Delsarte–Yudin bounds for 94 particles on the sphere S⁴ with the Yukawa repulsion exp(−3r)/r

N = 94 classical particles lie on the unit sphere in ℝ⁵, and r is the chord between two. The energy E sums exp(−3r)/r over all 4371 pairs, and E₀ is its minimum.

Bounds are rounded outwards (lower ones down, upper ones up). Gaps come from the printed bounds, and shares of the gap are rounded so that they add up.

Write exp(−3r)/r as f(t), with t = x·y = 1 − r²/2. The zonal polynomials of S⁴ are P₁ = t, P₂ = (5t² − 1)/4, P₃ = (7t³ − 3t)/4, P₄ = (21t⁴ − 14t² + 1)/8, P₅ = (33t⁵ − 30t³ + 5t)/8, P₆ = (429t⁶ − 495t⁴ + 135t² − 5)/64, … By the addition theorem, each structure factor S_k = 1 + (1/47) Σ_pairs P_k(t) is a sum of squares. For h = Σ c_k P_k,
E = 4418 c₀ − 47 h(1) + Σ_pairs (f − h) + 47 Σ_(k≥1) c_k S_k,
so E₀ ≥ 4418 c₀ − 47 h(1) if h ≤ f and c₁, c₂, … ≥ 0.

Where should h touch f? The uniform moments are ⟨t^j⟩ = 0, 1/5, 0, 3/35, 0, 1/21, 0, 1/33, … If S₁ to S_m vanished, a particle's 93 partners would have Σ t^j = 94⟨t^j⟩ − 1 = −1, 89/5, −1, 247/35, −1, 73/21, −1, 61/33, … up to j = m. Rule m, the Gauss or Radau quadrature for these sums, puts w partners at each root t of a polynomial. As f's derivatives are nonnegative, its Hermite interpolant there is an h ≤ f. Each has c_k ≥ 0, and proves E₀ ≥ 47 Σ w f. The last column is the rule's own 1 + Σ w P_(m+1)(t), which no real configuration can make negative. All entries are calculated from the unrounded t and w.
m | polynomial | t (w) | f(t) | lower bound | S_(m+1)
1 | 93t + 1 | −0.011 (93) | 0.009879 | 43.1 | −22
2 | (t + 1)(115t − 21) | −1 (15.21), 0.183 (77.79) | 0.001239, 0.01688 | 62.6 | −24
3 | 110t² + 5t − 21 | −0.460 (45.23), 0.415 (47.77) | 0.003473, 0.03600 | 88.2 | −9.5
4 | (t + 1)(147t² − 32t − 21) | −1 (4.4), −0.284 (52.23), 0.502 (36.37) | 0.001239, 0.005092, 0.05022 | 98.5 | −9.6
5 | 259t³ + 35t² − 101t − 5 | −0.672 (19.97), −0.049 (47.84), 0.586 (25.19) | 0.002265, 0.008953, 0.07176 | 107.22 | −4.1
6 | (t + 1)(168t³ − 21t² − 56t + 3) | −1 (1.59), −0.546 (26.99), 0.053 (43.33), 0.618 (21.09) | 0.001239, 0.002911, 0.01170, 0.08302 | 109.89 | −2.9
7 | 231t⁴ + 105t³ − 119t² − 35t + 6 | −0.811 (7.5), −0.403 (28.87), 0.125 (37.73), 0.634 (18.9) | 0.001743, 0.003922, 0.01431, 0.08961 | 110.912 | 1.2
At m = 8 the rule needs w = −15 at t = −1. Rule 7 has S₉ = 5.5, S₁₀ = 0.87, S₁₁ = −2.7, S₁₂ = 1.3, S₁₃ = 1.5.

For an explicit h of degree 5, round the nodes to −0.7, −0.7, 0, 0, 0.6, 0.6 (doubled where h is tangent). Calculated unrounded and shown to 5 decimals, f's divided differences are
order 0: 0.00215, 0.00215, 0.01016, 0.01016, 0.0764, 0.0764
order 1: 0.00412, 0.01145, 0.02663, 0.11041, 0.35178
order 2: 0.01046, 0.0217, 0.13962, 0.40228
order 3: 0.01605, 0.09071, 0.43777
order 4: 0.05743, 0.26697
order 5: 0.16118
h = 0.00215 + 0.00412(t + 0.7) + 0.01046(t + 0.7)² + 0.01605(t + 0.7)²t + 0.05743(t + 0.7)²t² + 0.16118(t + 0.7)²t²(t − 0.6)
= 0.01016 + 0.02663t + 0.01368t² + 0.04004t³ + 0.18638t⁴ + 0.16118t⁵
= 0.02887 + 0.08217 P₁ + 0.11035 P₂ + 0.10661 P₃ + 0.071 P₄ + 0.03907 P₅.
Here f − h = (t + 0.7)²t²(t − 0.6)² f⁽⁶⁾(ξ)/720 ≥ 0, h(1) = 0.4381 and E₀ ≥ 106.9.

Rule 7 violates S₁₁ ≥ 0. Linear programs go further, with h ≤ f proved in interval arithmetic.
degree | k > 7 held at S_k ≈ 0 | nearest shells t (w) with w ≥ 0.01, uncertified | lower bound | next S_k ≤ −0.002 (k ≤ 24) | seconds
11 | 11 | −0.225 (19.31), 0.161 (32.74), 0.637 (18.31) | 111.076 | S₁₂ = −0.72 | 0.07
12 | 11, 12 | −0.168 (17.37), 0.169 (31.04), 0.638 (18.24) | 111.084 | S₁₃ = −0.26 | 0.07
13 | 11, 12, 13 | −0.094 (14.06), 0.178 (28.86), 0.638 (18.16) | 111.099 | – | 0.09

The best of 1000 numerical descents has, numerically, 47 kinds of site, with t from −0.947 to 0.721. Its verified energy gives 111.099 ≤ E₀ ≤ 111.819. Random positions average 169.91, so the correlation energy (the amount that the upper bound saves) is 58.09. Relative to the correlation energy, the gap is 118% at degree 1, 85% at 2, 41% at 3, 23% at 4, 7.9% at 5, 3.3% at 6, 1.6% at 7, 1.3% at 11, 1.3% at 12 and 1.2% at 13.

Of the remaining gap of 0.720, Σ (f − h) supplies 43.5% (all shares are uncertified, and from unrounded values). Here the trial's pairs are assigned to the relaxed optimum's nearest shell in t:
r | partners, relaxed | partners, trial | share of gap
0.851 | 18.2 | 18.91 | 35.5%
1.282 | 28.9 | 26.83 | 3.3%
1.479 | 14.1 | 15.49 | 0.1%
1.634 | 10.6 | 11.13 | under 0.1%
1.747 | 16.2 | 15.32 | 0.4%
1.922 | 5.12 | 5.32 | 4.2%
The S_k supply 56.5%, with 6.5% from those that the next table leaves out. Forbidding P_k at degree 13 adds the last column to the relative gap. A 0 means zero within the solvers' tolerance.
k | c_k | relaxed S_k | trial S_k | share of gap | loss
1 | 0.0902 | 0 | 7.0×10⁻⁷ | under 0.1% | 167%
2 | 0.130 | 0 | 0.00030 | 0.2% | 105%
5 | 0.0728 | 0 | 0.0044 | 2.1% | 19%
6 | 0.0360 | 0 | 0.020 | 4.8% | 5.7%
7 | 0.0131 | 0 | 0.33 | 28.0% | 1.4%
8 | 0 | 1.9 | 2.2 | 0% | 0
9 | 0 | 4.1 | 2.8 | 0% | 0
10 | 0 | 0.58 | 0.60 | 0% | 0
11 | 0.00315 | 0 | 0.39 | 8.0% | 0.32%
13 | 0.00137 | 0 | 0.78 | 6.9% | 0.027%

No slack term can exceed the gap, so a ground state has every r ≥ 0.31 (by interval bounds on the last f − h; the trial's least is 0.748) and S₁ ≤ 0.720/(47c₁) ≤ 0.17, or |Σx| ≤ 4.0.